A two-electron InP quantum dot in a magnetic field

Two electrons move in a continuous plane with ħω₀ = 3 meV of parabolic confinement and a perpendicular field of 1 T. InP is modelled by one band with m* = 0.08, dielectric constant 12.5 and |g*| = 1.3, taking 1 hartree = 27211.4 meV and μ_B = 0.057884 meV/T as exact. Is the ground state a singlet or a triplet?

Bounds on ε, on energies and on the fields at which levels change order are rounded outwards (lower ones down, upper ones up). Percentages come from the printed bounds.

In meV, ½ħω_c = 0.057884 × 1/0.08 = 0.723550, ħω = √(3² + 0.723550²) = 3.08602, and the effective hartree is 27211.4 × 0.08/12.5² = 13.9322. So the relative motion is p² + r²/4 + λ/r with λ = √(13.9322/3.08602) = 2.12476. If λ/r raises its lowest level of angular momentum m by ε, the energy is 3.08602(2 + m + ε) − 0.723550m, less 1.3 × 0.057884 × 1 = 0.075249 for the triplets of odd m. Only m ≥ 0 can win.

In the free state, Bazley gives ε ≥ min(λ/⟨r⟩, 2), and first order ε ≤ λ⟨r⟩/(2m + 1). The tangent 1/r ≥ 3/2a − r²/2a³ leaves an oscillator.
m | ⟨r⟩ | Bazley | a | tangent | first order
0 | √(π/2) | 1.695 | 1.9 | 1.6774 + 1(√0.3804 − 1), so 1.294 | 2.663
1 | (3/2)√(π/2) | 1.130 | 2.3 | 1.3857 + 2(√0.6507 − 1), so 0.999 | 1.332
2 | (15/8)√(π/2) | 0.904 | 2.6 | 1.2258 + 3(√0.7582 − 1), so 0.838 | 0.999

Now let f be that state times n powers of r. Rayleigh–Ritz gives upper bounds, and the inner projection λ/r ≥ λ|g⟩⟨g|r|g⟩⁻¹⟨g|, on the functions g = (free Hamiltonian − energy)f, gives lower ones.
m | at λ = 0 | simple bounds | n = 8
0 | 6.172 | [11.402, 14.391] | [11.72752, 11.72753]
1 | 8.459 | [11.946, 12.570] | [12.18335, 12.18336]
2 | 10.897 | [13.686, 13.980] | [13.83621, 13.83622]
The tangent at a = 3 puts m = 3 above 15.449 even with the Zeeman term, and rises by about 2.1 for each further m. So the ground state is the m = 0 singlet, with the m = 1 triplet 0.45582 to 0.45584 meV higher. Of the listed m, the simple bounds would leave m = 0 and 1 open.

The first five m have these energies at other fields, where a higher m may lie lower.
B (T) | ħω | λ | m = 0 | m = 1 | m = 2 | m = 3 | m = 4
0 | √(9 + 0²) = 3.000 | 2.155 | [11.457, 11.458] | [12.667, 12.668] | [14.896, 14.897] | [17.459, 17.460] | [20.171, 20.172]
0.25 | √(9 + 0.1809²) = 3.005 | 2.153 | [11.474, 11.475] | [12.487, 12.488] | [14.558, 14.559] | [16.927, 16.928] | [19.482, 19.483]
0.5 | √(9 + 0.3618²) = 3.022 | 2.147 | [11.526, 11.527] | [12.347, 12.348] | [14.270, 14.271] | [16.453, 16.454] | [18.862, 18.863]
1.5 | √(9 + 1.085²) = 3.190 | 2.090 | [12.053, 12.054] | [12.164, 12.165] | [13.581, 13.582] | [15.120, 15.121] | [17.040, 17.041]
2 | √(9 + 1.447²) = 3.331 | 2.045 | [12.489, 12.490] | [12.276, 12.277] | [13.487, 13.488] | [14.756, 14.757] | [16.486, 16.487]
3 | √(9 + 2.171²) = 3.703 | 1.940 | [13.632, 13.633] | [12.823, 12.824] | [13.702, 13.703] | [14.516, 14.517] | [15.952, 15.953]

These selected pairs of levels provably change order:
m | n | between (T) | width/upper end | time
0 and 1 | 2 | 1.58 and 1.72 | 8.1% | 0.30 s
0 and 1 | 3 | 1.66855 and 1.66900 | 0.027% | 0.25 s
0 and 1 | 4 | 1.66867 and 1.66869 | 0.0012% | 0.25 s
1 and 3 | 8 | 6.51855 and 6.51856 | 0.00015% | 0.27 s
1 and 2 | 8 | 9.51571 and 9.51572 | 0.00011% | 0.37 s